Consistent marginals for the spin-(3/2, 1) Heisenberg chain with biquadratic exchange

Each cell n ∈ ℤ has spins aₙ and bₙ of lengths 3/2 and 1 (ħ = 1), and

H = Σₙ [aₙ·bₙ + bₙ·aₙ₊₁ + 0.5 [(aₙ·bₙ)² + (bₙ·aₙ₊₁)²]].

Bound the ground-state energy per cell, e, by requiring a cluster's density matrix to look translation invariant.

Gaps and percentages come from the printed, rounded numbers, unless stated otherwise.

On the consecutive sites a₁, b₁, a₂, b₂, a₃ (written a₁…a₃), sharing each term equally among its copies gives

K = (1/2) (a₁·b₁ + a₂·b₂ + b₁·a₂ + b₂·a₃) + (1/4) [(a₁·b₁)² + (a₂·b₂)² + (b₁·a₂)² + (b₂·a₃)²],

whose translates add up to H. The lowest sectors of K begin at −0.429 for total spin ½ (15 multiplets), −0.6024 for 3/2 (24) and −0.156 for 5/2 (24). So e ≥ −0.6024 (bounds are verified and rounded outwards). Averaged over translations, the true state has the same reduced density matrix (marginal) on a₁b₁a₂ and a₂b₂a₃, and minimizing ⟨K⟩ under that condition raises the bound to −0.5421. To see what matters, each row below requires one more operator to have the same mean on all its copies in the cluster. Each was picked for its gain and simplicity, from up to 13 tried at that step. Any last rows that gained almost nothing are left out.

operator | copies' means in the previous optimal density matrix | e ≥ | part of the full gain so far | lost if only this row is dropped (from unrounded values)
(aₙ·bₙ)² | 1.42, 1.88 | −0.5915 | 18% | 5%
(bₙ·aₙ₊₁)² | 2.09, 1.37 | −0.5580 | 74% | 5%
aₙ·bₙ | −1.202, −1.175 | −0.5549 | 79% | 3%
bₙ·aₙ₊₁ | −1.176, −1.215 | −0.5486 | 89% | 3%
{bₙ·aₙ, aₙ·aₙ₊₁} (anticommutator) | 1.53, 1.44 | −0.5484 | 90% | 5%
{aₙ·aₙ₊₁, aₙ₊₁·bₙ} (anticommutator) | 1.40, 1.58 | −0.5454 | 95% | 5%

The multipliers of these conditions add terms that cancel between translates. Rounded, they give the certificate

K′ = 0.28 a₁·b₁ + 0.72 a₂·b₂ + 0.72 b₁·a₂ + 0.28 b₂·a₃ + 0.16 (a₁·b₁)² + 0.34 (a₂·b₂)² + 0.34 (b₁·a₂)² + 0.16 (b₂·a₃)² + 0.04 {b₁·a₁, a₁·a₂} − 0.04 {b₂·a₂, a₂·a₃} − 0.04 {a₁·a₂, a₂·b₁} + 0.04 {a₂·a₃, a₃·b₂}.

The lowest sectors of K′ begin at −0.482 for total spin ½, −0.5458 for 3/2 and −0.336 for 5/2. So e ≥ −0.5458. The last row's −0.5454 uses the multipliers before rounding, and the full −0.5421 uses all the conditions, in separate certificates.

Matrix-product states of bond dimension χ give e ≤ −0.283 (χ = 2), −0.413 (χ = 4), −0.462 (χ = 8), −0.472 (χ = 16) and −0.473 (χ = 32). The best product state found has 0.750, so the correlation energy is about 1.223. The table's three lower bounds impose no condition, equal means for the terms of H, and equal marginals. The gap from the third to −0.473 is given relative to the correlation energy.

best cluster tried of each length | states | no condition | terms of H | marginals | gap | time
b₁a₂b₂ | 36 | −0.625 | −0.625 | −0.625 | 12% | 0.3 s
a₁…b₂ | 144 | −0.630 | −0.581 | −0.581 | 8.8% | 0.1 s
a₁…a₃ | 576 | −0.6024 | −0.5486 | −0.5421 | 5.7% | 0.3 s
a₁…b₃ | 1728 | −0.549 | −0.521 | −0.513 | 3.3% | 0.5 s
b₁…b₄ | 5184 | −0.524 | −0.508 | −0.503 | 2.5% | 2 s

Hence −0.503 ≤ e ≤ −0.473. The lower bound comes from the marginals on b₁…b₄, by a separate certificate that is not printed. On b₁…b₄, operators outside H close 14% of the gap left at −0.508.

uncertified mean | optimum on 5 spins | on 7 | trial state
aₙ·bₙ | −1.219 | −1.238 | −1.243
bₙ·aₙ₊₁ | −1.219 | −1.238 | −1.243
(aₙ·bₙ)² | 1.895 | 1.974 | 2.012
(bₙ·aₙ₊₁)² | 1.895 | 1.974 | 2.012
{bₙ·aₙ, aₙ·aₙ₊₁} | 1.366 | 1.049 | 0.790
{aₙ·aₙ₊₁, aₙ₊₁·bₙ} | 1.366 | 1.049 | 0.790

The optimum has entropy 2.00 bits on a₁…a₃ but 2.75 on a₁b₁a₂, a drop that no translation-invariant state can have. On b₁…b₄ the drop is 0.85 bits.

With coefficient g on O = (aₙ·bₙ)² + (bₙ·aₙ₊₁)², equal marginals within a₁…b₃ and freshly optimized trial states with χ ≤ 16 give:

g | e ≥ | e ≤ | product state | gap | ⟨O⟩ at the optimum | in the trial state
0.25 | −1.7112 | −1.7077 | −1.1250 | 0.60% | 8.107 | 7.986
0.5 | −0.513 | −0.472 | 0.750 | 3.4% | 3.905 | 4.030
0.75 | 0.396 | 0.459 | 2.250 | 3.5% | 3.410 | 3.485
1 | 1.209 | 1.293 | 3.000 | 4.9% | 3.120 | 3.211
1.5 | 2.688 | 2.822 | 4.500 | 8.0% | 2.842 | 2.944